A particle in a polyomino of 16 squares

· A B C ·
D E F G H
I J K L ·
M N O P ·

A to P are unit squares. Bound the lowest eigenvalue λ of the continuum −∇² in the lettered region, with ψ = 0 on its walls. Where is the coarse lower bound's slack?

Bounds are rounded outwards (lower ones down, upper ones up). Gaps come from the printed bounds.

Enlarging the region lowers λ, so the enclosing 5×4 box gives λ ≥ π²(1/25 + 1/16) ≥ 1.011. Rounding it into a disc of the same area 16 also lowers it (Faber–Krahn), so λ ≥ 2.4048²π/16 ≥ 1.135. Along a wall-to-wall chord of length ℓ, the kinetic energy is at least π²/ℓ² per unit probability. Summed over the axis-parallel chords through a point, 1/ℓ² is 1/25 + 1/16 = 41/400 in E, F and G; 1/16 + 1/16 = 1/8 in J, K, L, N, O and P; 1/25 + 1/9 = 34/225 in D; 1/16 + 1/9 = 25/144 in A, B, C, I and M; 1/25 + 1 = 26/25 in H. So λ ≥ 41π²/400 ≥ 1.011.

The inscribed 3×4 rectangle ABCEFGJKLNOP gives λ ≤ 25π²/144 ≤ 1.714. A better trial state mixes the normalized ground states of two rectangles, each extended by zero: u₁ on ABCEFGJKLNOP (3×4, level 1.714) and u₂ on DEFGIJKLMNOP (4×3, level 1.714). Where they overlap, (∫uᵢuⱼ, ∫∇uᵢ·∇uⱼ) is (0.794, 0.980) for u₁u₂. These are rounded to the safe side, and ψ = u₁ + u₂ has ∫ψ² ≥ 3.588 and ∫|∇ψ|² ≤ 5.388, so λ ≤ 1.502.

Hersch's method gives each shared edge its own number p, and adds p∫ψ² over that edge to the energy on one side and −p∫ψ² on the other, which changes nothing in total. Each square then separates into intervals with these Robin coefficients at their ends (∞ at walls), and λ is at least the lowest square's level. The table gives each interval's two coefficients and its ground state, with rounded constants and coordinates measured within the square, and adds up the exact levels, each rounded down.

square | x ends: ground state | y ends: ground state | level ≥
A | (∞, −0.23): sin(1.41x) | (−1.22, ∞): sinh(0.831(1−y)) | 1.985 − 0.690 = 1.295
B | (0.23, 0.54): cos(0.839x − 0.27) | (−0.8, ∞): sin(0.759(1−y)) | 0.704 + 0.576 = 1.280
C | (−0.54, ∞): sin(1.12(1−x)) | (−0.99, ∞): sin(0.173(1−y)) | 1.259 + 0.029 = 1.288
D | (∞, −1.25): sinh(0.888x) | (−0.18, ∞): sin(1.45(1−y)) | −0.789 + 2.093 = 1.304
E | (1.25, −0.18): sin(0.785x + 0.56) | (−0.13, 1.22): cos(0.821y + 0.16) | 0.615 + 0.674 = 1.289
F | (0.18, 0.61): cos(0.840x − 0.21) | (−0.04, 0.8): cos(0.759y + 0.053) | 0.704 + 0.576 = 1.280
G | (−0.61, 2.94): sin(0.547(1−x) + 0.18) | (0.22, 0.99): cos(0.998y − 0.22) | 0.299 + 0.996 = 1.295
H | (−2.94, ∞): sinh(2.92(1−x)) | (∞, ∞): sin(πy) | −8.545 + 9.869 = 1.324
I | (∞, −0.83): sin(0.702x) | (0.74, 0.18): cos(0.892y − 0.69) | 0.492 + 0.795 = 1.287
J | (0.83, −0.08): cos(0.737x − 0.84) | (0.75, 0.13): cos(0.864y − 0.71) | 0.542 + 0.746 = 1.288
K | (0.08, 0.66): cos(0.794x − 0.10) | (0.78, 0.04): cos(0.814y − 0.76) | 0.630 + 0.661 = 1.291
L | (−0.66, ∞): sin(0.976(1−x)) | (0.79, −0.22): cos(0.576y − 0.94) | 0.953 + 0.331 = 1.284
M | (∞, −0.81): sin(0.741x) | (∞, −0.74): sin(0.861y) | 0.548 + 0.740 = 1.288
N | (0.81, −0.05): cos(0.755x − 0.82) | (∞, −0.75): sin(0.845y) | 0.569 + 0.713 = 1.282
O | (0.05, 0.76): cos(0.813x − 0.061) | (∞, −0.78): sin(0.795y) | 0.661 + 0.631 = 1.292
P | (−0.76, ∞): sin(0.828(1−x)) | (∞, −0.79): sin(0.777y) | 0.686 + 0.604 = 1.290

Hence λ ≥ 1.280, set by B and F. Subdividing tightens this. Each row below uses the optimal p on its grid for the lower bound, and Rayleigh–Ritz with piecewise biquadratic functions for the upper one. Graded parts grow as 1:3:5:… from both ends.

parts per side | numbers p | functions | lower | upper | gap/upper | time
1 | 23 | 47 | 1.288 | 1.333 | 3.4% | 10 ms
2 equal | 110 | 221 | 1.302 | 1.328 | 2.0% | 30 ms
4 equal | 476 | 953 | 1.313 | 1.326 | 0.98% | 60 ms
8 equal | 1976 | 3953 | 1.3197 | 1.3250 | 0.40% | 0.2 s
8 graded | 1976 | 3953 | 1.3218 | 1.3246 | 0.21% | 0.2 s
16 graded | 8048 | 16097 | 1.32370 | 1.32447 | 0.058% | 1.4 s

The certificate's 1.280 closes 77% of the gap between Faber–Krahn's 1.135 and the upper bound 1.32447.

With undivided squares, the best p makes all 16 levels equal, and their Lagrange multipliers act as probabilities. On the best trial state the 16 inequalities have a total slack of 1.32447 − 1.288 ≈ 0.036. The shares, uncertified, are:

square | multiplier | trial probability | slack
K | 18.9% | 19.7% | 0.5%
F | 18.1% | 18.2% | 1.5%
J | 16.5% | 16.9% | 1.2%
E | 13.0% | 12.5% | 46.8%
G | 6.2% | 5.6% | 27.3%
L | 4.9% | 5.0% | 3.5%
O | 4.3% | 4.5% | 0.1%
N | 4.0% | 4.2% | <0.1%
B | 3.9% | 3.7% | 0.6%
I | 3.4% | 3.3% | 0.6%
A | 1.8% | 1.6% | 6.8%
D | 1.7% | 1.6% | 6.8%
C | 1.2% | 1.1% | 1.6%
P | 1.0% | 1.1% | <0.1%
M | 0.9% | 0.9% | <0.1%
H | 0.2% | 0.1% | 2.7%